Relaxation rate of a birth–death process with saturable gain

A count n = 0, 1, 2, … rises by one at rate b(n) = 0.5n(n − 1) + 6(n + 1)/(n + 2) (pairwise autocatalysis + saturable gain) and falls by one at rate d(n) = n(n − 1) + 8 min(n, 2) (pairwise competition + service). Bound the generator's gap Δ, with no cut-off on n.

Bounds are rounded outwards (lower ones down, upper ones up), and the constant B in Hardy's inequality is rounded up. Percentages come from the printed bounds.

For any observable f, the differences f(n+1) − f(n) decay under a tridiagonal matrix whose row n is −d(n), a(n) = b(n) + d(n+1), −b(n+1). Constants drop out, so its lowest level is Δ. A positive trial vector with successive ratios v(n) gives Chen's Barta-type bound Δ ≥ inf κ(n), κ = a(n) − d(n)/v(n−1) − b(n+1)v(n).
With v = 1, κ = (n³ + 5n² + 6n − 6)/[(n + 2)(n + 3)] for n ≥ 2, and runs 7, 8.5, 1.7, 2.8, 27/7, 137/28, …. Its least value is at n = 2, so Δ ≥ 17/10.
With v = 3/2, κ = (n⁴ + 10n³ + 59n² + 206n + 168)/[12(n + 2)(n + 3)] for n ≥ 2, and runs 5, 101/12, 3.8, 139/30, 118/21, 379/56, …. Its least value is at n = 2, so Δ ≥ 19/5.

From π(n+1)/π(n) = b(n)/d(n+1), the equilibrium π runs 0.672, 0.252, 0.056, 0.014, 0.0039, …, with median 0. Hardy's inequality gives Δ ≥ 1/(4B), where B is the largest product of a tail's probability and the resistance Σ1/(πb) between it and the median. From the unrounded π, the largest is 0.328 × 0.496 for n ≥ 1. So Δ ≥ 1/(4 × 0.163) ≥ 1.53.

To force κ ≥ x, take p(n) = b(n+1)v(n) from the pivots p(n) = a(n) − x − b(n)d(n)/p(n−1):
n | b | d | a | p at x = 6.3, rounded down | at 6.4, up
0 | 3 | 0 | 11 | 4.7 | 4.6
1 | 4 | 8 | 22 | 8.891 | 8.644
2 | 5.5 | 18 | 27.5 | 10.06 | 9.647
3 | 7.8 | 22 | 35.8 | 12.44 | 11.62
4 | 11 | 28 | 47 | 15.94 | 14.1
5 | 106/7 | 36 | 428/7 | 20.64 | 16.09
6 | 20.25 | 46 | 78.25 | 26.81 | 13.96
7 | 79/3 | 58 | 295/3 | – | −17.47
As p(6) ≥ b(7), continue with v = 1. Then κ(7 + j) − 6.3 ≥ (10j³ + 197j² + 1033j + 570)/[10(j + 9)(j + 10)] ≥ 0, so Δ ≥ 6.3. The pivot −17.47 shows that a finite block has a level at or below 6.4, so Δ ≤ 6.4.

The same two tests, with x optimized:
pivots kept | tail v | Δ ≥ | Δ ≤ | width over the best upper bound | seconds
3 | 7/5 | 4.68 | 7.61 | 46% | 0.08
5 | 10/9 | 6.242 | 6.74 | 7.9% | 0.07
8 | 1 | 6.3105 | 6.386 | 1.2% | 0.07
10 | 1 | 6.3166 | 6.337 | 0.32% | 0.07
13 | 1 | 6.31919 | 6.3217 | 0.040% | 0.07
15 | 1 | 6.31946 | 6.32004 | 0.0092% | 0.07
18 | 1 | 6.31954 | 6.31961 | 0.0011% | 0.08

So 6.31954 ≤ Δ ≤ 6.31961, a width of 0.0011% of the upper bound. Hardy reaches 24% of that bound, and v = 3/2 reaches 60%. The test function n has ⟨b⟩/Var n ≈ 3.52/0.535, about 1.04 times that bound (uncertified).